Ground-state bootstrap of two planar rotors with chiral coupling

The angles φⱼ have period 2π, and nⱼ = −i ∂/∂φⱼ has no cut-off. H = 2n₁² + n₂² + V, with
  V = 2 sin(φ₁ − φ₂) − 6 cos 3φ₁ − 6 cos 3φ₂.
Bound the ground energy E₀ on both sides.

Bounds are rounded outwards (lower ones down, upper ones up). Gaps and growth factors come from the printed numbers.

For an angle θ, write i[H, θ] = 2κm with [θ, m] = i, and V′ = i[m, V]. The stationarity of m sin tθ is the recursion 2κt⟨m cos tθ m⟩ = ⟨V′ sin tθ⟩ − ½κt³⟨cos tθ⟩. For instance, at t = 1:
  θ = 3φ₁: κ = 18, m = (1/3)n₁, V′ = (2 cos(φ₁ − φ₂) + 18 sin 3φ₁)/3
    ⟨m cos θ m⟩ = (9 − 27⟨cos 3φ₁⟩ + ⟨sin(2φ₁ + φ₂)⟩ + ⟨sin(4φ₁ − φ₂)⟩ − 9⟨cos 6φ₁⟩)/108
  θ = φ₁ − φ₂: κ = 3, m = (2n₁ − n₂)/3, V′ = 2 cos(φ₁ − φ₂) + 12 sin 3φ₁ − 6 sin 3φ₂
    ⟨m cos θ m⟩ = (−3⟨cos(φ₁ − φ₂)⟩ + 12⟨cos(2φ₁ + φ₂)⟩ + 6⟨cos(φ₁ + 2φ₂)⟩ + 2⟨sin(2φ₁ − 2φ₂)⟩ − 12⟨cos(4φ₁ − φ₂)⟩ − 6⟨cos(φ₁ − 4φ₂)⟩)/12
  θ = 3φ₂: κ = 9, m = (1/3)n₂, V′ = (−2 cos(φ₁ − φ₂) + 18 sin 3φ₂)/3
    ⟨m cos θ m⟩ = (18 − 2⟨sin(φ₁ + 2φ₂)⟩ − 27⟨cos 3φ₂⟩ + 2⟨sin(φ₁ − 4φ₂)⟩ − 18⟨cos 6φ₂⟩)/108

For a real periodic F, H is the local energy ε = (H exp F)/exp F plus a positive form in the operators ∂ⱼ − ∂ⱼF. Take
  F = −0.2 sin(φ₁ − φ₂) + 0.26 cos 3φ₁ + 0.43 cos 3φ₂
  ∂₁F = −0.2 cos(φ₁ − φ₂) − 0.78 sin 3φ₁
  ∂₂F = 0.2 cos(φ₁ − φ₂) − 1.29 sin 3φ₂
  ε = −1.50045 + 1.4 sin(φ₁ − φ₂) − 1.32 cos 3φ₁ − 0.312 sin(2φ₁ + φ₂) + 0.258 sin(φ₁ + 2φ₂) − 2.13 cos 3φ₂ − 0.06 cos(2φ₁ − 2φ₂) − 0.312 sin(4φ₁ − φ₂) − 0.258 sin(φ₁ − 4φ₂) + 0.6084 cos 6φ₁ + 0.83205 cos 6φ₂
A sum of squares proves ε ≥ −5.5, so E₀ ≥ −5.5. With more harmonics,
  F = −0.25 sin(φ₁ − φ₂) + 0.32 cos 3φ₁ + 0.53 cos 3φ₂ + 0.02 sin(4φ₁ − φ₂) − 0.01 cos 6φ₁ − 0.02 cos 6φ₂
  ε = −2.2968 + 1.0964 sin(φ₁ − φ₂) − 0.0798 cos 3φ₁ − 0.4896 sin(2φ₁ + φ₂) + 0.3975 sin(φ₁ + 2φ₂) − 1.0392 cos 3φ₂ − 0.09375 cos(2φ₁ − 2φ₂) + 0.18 sin(4φ₁ − φ₂) − 0.3975 sin(φ₁ − 4φ₂) + 0.2016 cos 6φ₁ + 0.03 sin(5φ₁ + φ₂) − 0.0318 sin(4φ₁ + 2φ₂) − 0.03 sin(φ₁ + 5φ₂) + 0.54405 cos 6φ₂ + 0.045 cos(5φ₁ − 2φ₂) + 0.1836 sin(7φ₁ − φ₂) + 0.0318 sin(4φ₁ − 4φ₂) + 0.03 sin(φ₁ − 7φ₂) − 0.1152 cos 9φ₁ + 0.0024 sin(4φ₁ + 5φ₂) − 0.1908 cos 9φ₂ − 0.0066 cos(8φ₁ − 2φ₂) − 0.0096 sin(10φ₁ − φ₂) − 0.0024 sin(4φ₁ − 7φ₂) + 0.0036 cos 12φ₁ + 0.0072 cos 12φ₂
Now ε ≥ −4.8, so E₀ ≥ −4.8.

At level L, an operator O combines products of up to L of V's exponentials, and of up to L − 1 with one nⱼ. Every state has ⟨O†O⟩ ≥ 0, and the ground state is stationary and has ⟨O†[H, O]⟩ ≥ 0 too. The least and greatest ⟨H⟩ that they allow bound E₀, by exactly checked semidefinite duals. The gap is from the lower bound to the best trial energy, relative to the energy gained from V, −E₀ ≈ 3.42.

L | operators | lower, from ⟨O†O⟩ alone | lower | upper | gap | seconds
1 | 9 | −5.48 | −4.58 | none | 0.34 | 0.04
2 | 39 | −3.58 | −3.448 | 1.19 | 0.0070 | 2

Trial states give E₀ ≤ −3.26 (a product state) and E₀ ≤ −3.424 (all |nⱼ| ≤ 15). With constraints left out at level 2:

restriction | lower | distance from the best trial energy grows by
no exponential multiplies an nⱼ | −3.62 | ×8.2
only multiples of one term's angle | −3.56 | ×5.7
no product of two exponentials | −3.73 | ×13
no new operator uses 3φ₁ | −3.71 | ×12
no new operator uses 3φ₂ | −3.80 | ×16

The constraints bound other means too. The last two columns are uncertified.

mean of | certified at level 2, with ⟨H⟩ ≤ the trial energy | an optimum of ⟨O†O⟩ ≥ 0 at level 1 | product state
sin(φ₁ − φ₂) | [−0.69, −0.55] | −0.80 | −0.63
cos 3φ₁ | [0.316, 0.377] | 0.47 | 0.35
cos 3φ₂ | [0.504, 0.564] | 0.60 | 0.56
n₁² | [0.63, 0.88] | 0.65 | 0.79
n₁n₂ | [−0.114, −0.046] | −0.051 | 0 within 10⁻⁴
cos(φ₁ − φ₂) | [−0.27, −0.06] | 0 within 10⁻⁴ | −0.21
n₂² | [1.42, 1.79] | 1.25 | 1.84

Second-order perturbation theory gives −3.667, which is provably too low. The harmonic approximation min V + ½Σω, with min V ≈ −13.749 and ω ≈ 10.54, 14.93, gives −1.014, which is provably too high.